The order of the low levels of BeLiH⁶⁺ (isosceles triangle with apex angle 120°, R = 1 bohr)

Two electrons move in the continuum around fixed nuclei: Be and H are each a distance R from Li, at an angle of 120°, where R = 1. In atomic units Ĥ = h₁ + h₂ + 1/r₁₂, with h = −∇²/2 − 4/r_Be − 3/r_Li − 1/r_H. Energies omit the nuclear repulsion, 3/1 + 12/1 + 4/1.732 ≈ 17.309. The point group is Cs, with Be at (0.57, 0, 0), Li at (−0.41, −0.19, 0) and H at (−1.06, 0.57, 0). Levels are numbered 1¹A′, 2¹A′, … in each sector. How much of their order can be proved?

Bounds are rounded outwards (lower ones down, upper ones up). Gaps come from the printed numbers.

The states of h below −2.56 are counted by the eigenvalues above 1 of its Birman–Schwinger kernel. Expanding that in 1518 Sturmians, with a bound on the rest, shows that eigenvalue number 14 is at most 0.957, so there are only 13: 9×a′ + 4×a″. Gaussian orbitals |i⟩ approximate those, and 5×a′ + 2×a″ more allow for correlation. Bounds on their residuals prove h ≥ Σ eᵢ|i⟩⟨i| − 2.56(1 − P), where P projects on all 20. These are the main ones used below, with their radius about the centre of charge, their mean inverse distance from each kind of centre (which shows where they sit) and their e:

orbital | √⟨r²⟩ | ⟨1/r_Be⟩ | ⟨1/r_Li⟩ | ⟨1/r_H⟩ | e
1a′ | 0.661 | 3.70 | 1.24 | 0.63 | −11.783
2a′ | 0.698 | 1.46 | 2.97 | 0.97 | −9.000
3a′ | 1.07 | 1.04 | 1.10 | 0.98 | −5.357
1a″ | 1.06 | 1.13 | 1.05 | 0.67 | −5.193
4a′ | 1.4 | 0.93 | 0.96 | 0.95 | −4.463
5a′ | 1.3 | 1.14 | 0.93 | 0.81 | −4.149

Without repulsion a configuration has its bare energy, the sum of its e. A state with an electron outside P is only known to lie above −11.783 − 2.56 = −14.343, a ceiling on every bound from these orbitals. Bazley's projection restores part of the repulsion: by Cauchy–Schwarz, 1/r₁₂ is at least the operator that is (Q r₁₂ Q)⁻¹ on a set Q of configurations and 0 elsewhere, so that replacement lowers every level. Here Q holds all 400 products, and the true Ĥ in the same space gives upper bounds (13 s). Each gap is relative to the level's distance below the one-electron ion at −11.779.

level | leading configuration (uncertified) | its bare energy | lower | upper | gap
1¹A′ | (1a′)² 93% | −11.783 − 11.783 = −23.566 | −21.667 | −21.498 | 1.7%
1³A′ | 1a′ 2a′ over 99% | −11.783 − 9.000 = −20.783 | −19.803 | −19.778 | 0.31%
2¹A′ | 1a′ 2a′ 92% | −11.783 − 9.000 = −20.783 | −19.344 | −19.180 | 2.2%
3¹A′ | (2a′)² 92% | −9.000 − 9.000 = −18.000 | −16.421 | −16.253 | 3.8%
2³A′ | 1a′ 3a′ 97% | −11.783 − 5.357 = −17.140 | −16.251 | −16.224 | 0.61%
4¹A′ | 1a′ 3a′ 90% | −11.783 − 5.357 = −17.140 | −16.171 | −16.116 | 1.3%
1³A″ | 1a′ 1a″ 98% | −11.783 − 5.193 = −16.976 | −16.028 | −15.998 | 0.71%
1¹A″ | 1a′ 1a″ 96% | −11.783 − 5.193 = −16.976 | −15.927 | −15.864 | 1.5%
3³A′ | 1a′ 4a′ 95% | −11.783 − 4.463 = −16.246 | −15.479 | −15.446 | 0.90%
5¹A′ | 1a′ 4a′ 90% | −11.783 − 4.463 = −16.246 | −15.409 | −15.342 | 1.9%
4³A′ | 1a′ 5a′ 97% | −11.783 − 4.149 = −15.932 | −15.141 | −15.088 | 1.6%

The same calculation puts every other level at −15.048 or above, so exactly 6·1 + 5·3 = 21 states lie lower, counting each level's spin and spatial degeneracy. The proved order is 1¹A′ < 1³A′ < 2¹A′ < 3¹A′ < 2³A′ < 4¹A′ < 1³A″ < 1¹A″ < 3³A′ < 5¹A′ < 4³A′.

Separate Temple–Lehmann bounds with correlated Gaussians narrow 1¹A′ to [−21.508823, −21.508689], 1³A′ to [−19.780242, −19.780138] and 1³A″ to [−16.00301, −16.00177].

Where one configuration makes up at least half of both a triplet and a singlet of the same symmetry, the best of these enclosures test Hund's rule. The means are those of the pure configuration in each spin:

configuration | levels | ⟨r₁₂⟩ | ⟨1/r₁₂⟩ | singlet − triplet | lower level
1a′ 2a′ | 1³A′, 2¹A′ | 1.10, 0.894 | 1.01, 1.58 | [0.436138, 0.600242] | triplet
1a′ 3a′ | 2³A′, 4¹A′ | 1.23, 1.15 | 0.958, 1.12 | [0.053, 0.135] | triplet
1a′ 1a″ | 1³A″, 1¹A″ | 1.16, 1.07 | 1.01, 1.20 | [0.07477, 0.13901] | triplet
1a′ 4a′ | 3³A′, 5¹A′ | 1.49, 1.45 | 0.828, 0.972 | [0.037, 0.137] | triplet